A sum of squares for two coupled anharmonic coordinates

(a) A particle in two dimensions has H = −∇² + V with V = 4x⁴ + 9y⁴ + x²y/4 − x²/4 (ħ²/2m = 1). E₀ is its lowest energy. Enclose E₀ between a sum of squares and a Gaussian.
(b) As in (a), with V = 4x⁴ + 9y⁴ + 2x²y − x²/4.
(c) As in (a), with V = 4x⁴ + 9y⁴ + 9x²y − x²/4.

Bounds are rounded outwards (lower ones down, upper ones up). Gaps and percentages come from the rounded numbers as printed.

(a) For any real vector field W, H = ΣAᵢ†Aᵢ + U with Aᵢ = ∂ᵢ + Wᵢ and U = V + div W − |W|². So E₀ ≥ min U.

W = (3x/2, 3y/2) has div W = 3 and |W|² = 9x²/4 + 9y²/4, so
  U = 4x⁴ + 9y⁴ + x²y/4 − 5x²/2 − 9y²/4 + 3
    = 4(x² + y/32 − 5/16)² + 9(y² − 5/36)² + (63/256)(y + 10/63)² + 2449/1008
and E₀ ≥ 2449/1008 > 2.42.

W = (3x/2, 2y) has div W = 7/2 and |W|² = 9x²/4 + 4y², so
  U = 4x⁴ + 9y⁴ + x²y/4 − 5x²/2 − 4y² + 7/2
    = 4(x² + y/32 − 5/16)² + 9(y² − 1/4)² + (127/256)(y + 10/127)² + 5169/2032
and E₀ ≥ 5169/2032 > 2.54.

Upper bound. Let ψ² be Gaussian with variances (α, β) and mean (0, y₀), so that its kinetic energy is 1/(4α) + 1/(4β). Here ⟨V⟩ = 12α² + 9y₀⁴ + 54y₀²β + 27β² + y₀α/4 − α/4. With α = 1/4, β = 1/6 and y₀ = 0, E₀ ≤ (1 + 3/2) + (3/4 + 3/4 − 1/16) = 63/16 < 3.94.

So 2.54 ≤ E₀ ≤ 3.94, a gap of 36% of the zero-point energy (3.84). Numerically (uncertified) E₀ ≈ 3.831. On the same scale the lower bounds 2.42 and 2.54 miss it by 37% and 34%, and the upper by 2.8%.

(b) W = (3x/2, 3y/2) has div W = 3 and |W|² = 9x²/4 + 9y²/4, so
  U = 4x⁴ + 9y⁴ + 2x²y − 5x²/2 − 9y²/4 + 3
    = 4(x² + y/4 − 5/16)² + 9(y² − 13/72)² + (3/4)(y + 5/12)² + 1259/576
and E₀ ≥ 1259/576 > 2.18.

W = (5x/3, 2y + 1/6) has div W = 11/3 and |W|² = 25x²/9 + 4y² + 2y/3 + 1/36, so
  U = 4x⁴ + 9y⁴ + 2x²y − 109x²/36 − 4y² − 2y/3 + 131/36
    = 4(x² + y/4 − 109/288)² + 9(y² − 13/54)² + (1/12)(y + 13/24)² + 13063/5184
and E₀ ≥ 13063/5184 > 2.51.

Upper bound. Here ⟨V⟩ = 12α² + 9y₀⁴ + 54y₀²β + 27β² + 2y₀α − α/4. With α = 1/4, β = 1/6 and y₀ = −1/30, E₀ ≤ (1 + 3/2) + (3/4 + 68401/90000 − 1/60 − 1/16) = 22111/5625 < 3.94.

So 2.51 ≤ E₀ ≤ 3.94, a gap of 37% of the zero-point energy (3.84). Numerically (uncertified) E₀ ≈ 3.821. On the same scale the lower bounds 2.18 and 2.51 miss it by 43% and 34%, and the upper by 3.1%.

(c) W = (x, y) has div W = 2 and |W|² = x² + y², so
  U = 4x⁴ + 9y⁴ + 9x²y − 5x²/4 − y² + 2
    = 4(x² − y²/2 + 5y/8 − 9/32)² + 8(y² + 5y/32 − 49/128)² + 4(xy + x/2)² + (287/128)(y + 605/1148)² − 32/287
and E₀ ≥ −32/287 > −0.12.

W = (x/2, 3y/2 + 1/2) has div W = 2 and |W|² = x²/4 + 9y²/4 + 3y/2 + 1/4, so
  U = 4x⁴ + 9y⁴ + 9x²y − x²/2 − 9y²/4 − 3y/2 + 7/4
    = 4(x² − 3y²/8 + 5y/8 − 1/4)² + (135/16)(y² + y/9 − 8/27)² + 3(xy + 2x/3)² + x²/6 + (1/3)(y + 11/24)² + 397/576
and E₀ ≥ 397/576 > 0.68.

W = (x, 5x²/3 + 8y/3) has div W = 11/3 and |W|² = 25x⁴/9 + 80x²y/9 + x² + 64y²/9, so
  U = 11x⁴/9 + 9y⁴ + x²y/9 − 5x²/4 − 64y²/9 + 11/3
    = (11/9)(x² + y/22 − 45/88)² + 9(y² − 131/324)² + (65/396)(y + 9/52)² + 567367/303264
and E₀ ≥ 567367/303264 > 1.87.

Upper bound. Here ⟨V⟩ = 12α² + 9y₀⁴ + 54y₀²β + 27β² + 9y₀α − α/4. With α = 1/4, β = 1/6 and y₀ = −1/8, E₀ ≤ (1 + 3/2) + (3/4 + 3657/4096 − 9/32 − 1/16) = 15561/4096 < 3.80.

So 1.87 ≤ E₀ ≤ 3.80, a gap of 43% of the zero-point energy (4.45). Numerically (uncertified) E₀ ≈ 3.581. On the same scale the lower bounds −0.12, 0.68 and 1.87 miss it by 83%, 65% and 38%, and the upper by 4.9%.